Where Temple's bound loses for ¹Σ⁺, ³Σ⁺ and ³Π in ON¹³⁺ at R = 0.4 bohr

Two electrons move in the continuum around fixed nuclei: O and N are a distance R apart, where R = 0.4. In atomic units Ĥ = h₁ + h₂ + 1/r₁₂, with h = −∇²/2 − 8/r_O − 7/r_N. Energies omit the nuclear repulsion, 56/0.4 = 140. The point group is C∞v, of whose rotations about the z axis only multiples of 45° are used to sort the states. In each of the sectors ¹Σ⁺ (totally symmetric), ³Σ⁺ and ³Π (transforming like x), the levels are E₀ ≤ E₁ ≤ …, with each multiplet counted once. How is a trial function's residual spread over kinetic energy, and what does weighting it gain?

Bounds are rounded outwards (lower ones and ρ down, upper ones up), and gaps and percentages come from the printed numbers. Gaps, w and w·m are rounded up, and shares of ‖r‖² down.

Certified lower bounds on the levels of h include −51.928 (1σ), −39.004 (2σ), −21.769 (1π), −18.025 (3σ), −14.478 (4σ), −12.916 (2π) and −10.555 (3π). Their sums bound the levels of Ĥ, as the repulsion is positive. Bazley's projection, 1/r₁₂ ≥ (Q r₁₂ Q)⁻¹ with Q spanned by the pairs of 21 orbitals, restores part of it:

sector | some low configurations without repulsion | Bazley's E₀ ≥ | Bazley's E₁ ≥
¹Σ⁺ | (1σ)² −103.856, 1σ 2σ −90.932, (2σ)² −78.008 | −100.022 | −86.859
³Σ⁺ | 1σ 2σ −90.932, 1σ 3σ −69.953, 1σ 4σ −66.406 | −88.561 | −68.261
³Π | 1σ 1π −73.697, 1σ 2π −64.844, 1σ 3π −62.483 | −71.562 | −63.309

For a normalized ψ of K symmetrized correlated Gaussians, λ = ⟨Ĥ⟩ is an upper bound and r = (Ĥ − λ)ψ is the residual. If λ < ρ ≤ E₁, then (Ĥ − E₀)(Ĥ − ρ) ≥ 0, which gives Temple's E₀ ≥ λ − ‖r‖²/(ρ − λ). Even with half its kinetic energy, h is certified to stay above −86. So with T the electrons' kinetic energy and any s > 0, Ĥ + c ≥ (T + s)/2 for c = 172 + s/2. Dividing the product by Ĥ + c discounts the residual's short wavelengths, and gives the weighted bound E₀ ≥ λ − μ(ρ + c)/(ρ − λ) for a certified μ ≥ 2⟨r|(T + s)⁻¹|r⟩. Both norms are rounded up far enough to cover the rounding of λ.

Both norms come from m(t) = ⟨r|exp(−tT)|r⟩, in which kinetic energies above about 1/t are damped: ‖r‖² = m(0), and μ must be at least 2∫exp(−st)m(t)dt over t > 0. That integrand is convex, so trapezoids overestimate it, and any μ ≥ Σ w·m will do. The weight w is exp(−st) times the lengths of the intervals beside t, with 2/s for the unbounded one. Each sector's first table has m for several bases, and that sum for the largest, all rounded up. Its second compares some smaller bases' gaps with their error, estimated by the height δ of their λ above the best one.

¹Σ⁺ has ρ = −86.86, s = 50 and c = 197:

t | m, K = 16 | m, K = 64 | m, K = 256 | w | w·m
0 | 671 | 131 | 18.8 | 5.00×10⁻⁸ | 9.40×10⁻⁷
5×10⁻⁸ | not computed | not computed | 1.80 | 2.00×10⁻⁷ | 3.60×10⁻⁷
2×10⁻⁷ | not computed | not computed | 0.458 | 9.50×10⁻⁷ | 4.36×10⁻⁷
1×10⁻⁶ | not computed | 34.4 | 0.152 | 4.80×10⁻⁶ | 7.30×10⁻⁷
5×10⁻⁶ | not computed | 10.9 | 0.0495 | 1.90×10⁻⁵ | 9.41×10⁻⁷
2×10⁻⁵ | 234 | 3.76 | 0.0203 | 9.50×10⁻⁵ | 1.93×10⁻⁶
0.0001 | 82.1 | 0.956 | 0.00737 | 0.000478 | 3.53×10⁻⁶
0.0005 | 23.1 | 0.229 | 0.00201 | 0.00186 | 3.74×10⁻⁶
0.002 | 5.48 | 0.0651 | 0.000478 | 0.00860 | 4.12×10⁻⁶
0.01 | 0.787 | 0.00928 | 6.20×10⁻⁵ | 0.0292 | 1.82×10⁻⁶

The sum is at most 1.86×10⁻⁵. With μ = 1.86×10⁻⁵ and λ = −99.720189 the gap is 1.86×10⁻⁵·110.14/12.860189 ≤ 0.000160, against Temple's 18.8/12.860189 ≤ 1.47. So E₀ ∈ [−99.720349, −99.720189].

K | λ | δ | ‖r‖² | μ | Temple gap/δ | weighted gap/δ
2 | −95.369 | 4.35 | 2000 | 5.63 | 54 | 17
4 | −97.989 | 1.73 | 1640 | 2.77 | 85 | 16
8 | −99.282 | 0.438 | 1200 | 0.943 | 221 | 19
16 | −99.640 | 0.0802 | 671 | 0.189 | 655 | 20
32 | −99.710 | 0.0102 | 284 | 0.0235 | 2167 | 20

³Σ⁺ has ρ = −68.27, s = 50 and c = 197:

t | m, K = 16 | m, K = 64 | m, K = 256 | w | w·m
0 | 629 | 103 | 18.6 | 5.00×10⁻⁸ | 9.30×10⁻⁷
5×10⁻⁸ | not computed | not computed | 1.65 | 2.00×10⁻⁷ | 3.30×10⁻⁷
2×10⁻⁷ | not computed | not computed | 0.418 | 9.50×10⁻⁷ | 3.98×10⁻⁷
1×10⁻⁶ | not computed | 15.6 | 0.120 | 4.80×10⁻⁶ | 5.76×10⁻⁷
5×10⁻⁶ | not computed | 4.51 | 0.0480 | 1.90×10⁻⁵ | 9.12×10⁻⁷
2×10⁻⁵ | 183 | 1.82 | 0.0238 | 9.50×10⁻⁵ | 2.27×10⁻⁶
0.0001 | 60.7 | 0.555 | 0.00888 | 0.000478 | 4.25×10⁻⁶
0.0005 | 20.5 | 0.144 | 0.00221 | 0.00186 | 4.12×10⁻⁶
0.002 | 4.65 | 0.0405 | 0.000428 | 0.00860 | 3.69×10⁻⁶
0.01 | 0.544 | 0.00523 | 2.91×10⁻⁵ | 0.0292 | 8.50×10⁻⁷

The sum is at most 1.84×10⁻⁵. With μ = 1.84×10⁻⁵ and λ = −88.511581 the gap is 1.84×10⁻⁵·128.73/20.241581 ≤ 0.000118, against Temple's 18.6/20.241581 ≤ 0.919. So E₀ ∈ [−88.511699, −88.511581].

K | λ | δ | ‖r‖² | μ | Temple gap/δ | weighted gap/δ
2 | −84.004 | 4.51 | 2150 | 6.82 | 30 | 12
4 | −87.338 | 1.17 | 1650 | 2.08 | 74 | 12
8 | −88.154 | 0.358 | 1100 | 0.637 | 155 | 12
16 | −88.439 | 0.0726 | 629 | 0.154 | 430 | 14
64 | −88.51101 | 0.000571 | 103 | 0.00148 | 8912 | 16

³Π has ρ = −63.31, s = 50 and c = 197 (its Gaussians also reach ³Φ, which Bazley's bound puts above −60.628):

t | m, K = 16 | m, K = 64 | m, K = 256 | w | w·m
0 | 329 | 78.1 | 23.6 | 2.00×10⁻⁷ | 4.72×10⁻⁶
2×10⁻⁷ | not computed | not computed | 3.31 | 1.00×10⁻⁶ | 3.31×10⁻⁶
1×10⁻⁶ | not computed | not computed | 0.530 | 4.80×10⁻⁶ | 2.55×10⁻⁶
5×10⁻⁶ | not computed | 7.54 | 0.162 | 1.90×10⁻⁵ | 3.08×10⁻⁶
2×10⁻⁵ | 104 | 3.11 | 0.0716 | 9.50×10⁻⁵ | 6.81×10⁻⁶
0.0001 | 33.1 | 0.841 | 0.0291 | 0.000478 | 1.40×10⁻⁵
0.0005 | 10.4 | 0.257 | 0.0113 | 0.00186 | 2.11×10⁻⁵
0.002 | 4.01 | 0.0868 | 0.00403 | 0.00860 | 3.47×10⁻⁵
0.01 | 0.719 | 0.0129 | 0.000579 | 0.0292 | 1.70×10⁻⁵

The sum is at most 0.000108. With μ = 0.000108 and λ = −71.50125 the gap is 0.000108·133.69/8.19125 ≤ 0.00177, against Temple's 23.6/8.19125 ≤ 2.89. So E₀ ∈ [−71.50302, −71.50125].

K | λ | δ | ‖r‖² | μ | Temple gap/δ | weighted gap/δ
1 | −64.978 | 6.52 | 991 | 7.42 | 91 | 91
2 | −68.607 | 2.89 | 1110 | 3.21 | 73 | 28
4 | −70.495 | 1.01 | 880 | 1.55 | 121 | 29
8 | −71.199 | 0.302 | 676 | 0.528 | 284 | 30
16 | −71.444 | 0.0573 | 329 | 0.108 | 706 | 31

At most 2.72 m(t) of ‖r‖² can lie at kinetic energies T < 1/t, so the rest lies higher. That share is shown for the largest basis, using a lower bound on its ‖r‖². The table also gives the factors by which the error and the two norms fall as K grows, and the enclosure's width relative to the ionization energy (the ion's ground energy, from a separate trial function, less this level's upper bound: −51.925 + 99.720 = 47.795 for ¹Σ⁺, −51.925 + 88.511 = 36.586 for ³Σ⁺, −51.925 + 71.501 = 19.576 for ³Π).

sector | share of ‖r‖² | K | δ falls by | μ by | ‖r‖² by | width | seconds for the largest basis
¹Σ⁺ | 1 − 2.72·1.80/18.7 ≥ 73% at T > 20000000 | 8 → 32 | 43 | 40 | 4.2 | 0.00033% | 42
³Σ⁺ | 1 − 2.72·1.65/18.5 ≥ 75% at T > 20000000 | 8 → 64 | 627 | 430 | 11 | 0.00032% | 46
³Π | 1 − 2.72·0.530/23.5 ≥ 93% at T > 1000000 | 4 → 16 | 18 | 14 | 2.7 | 0.0090% | 62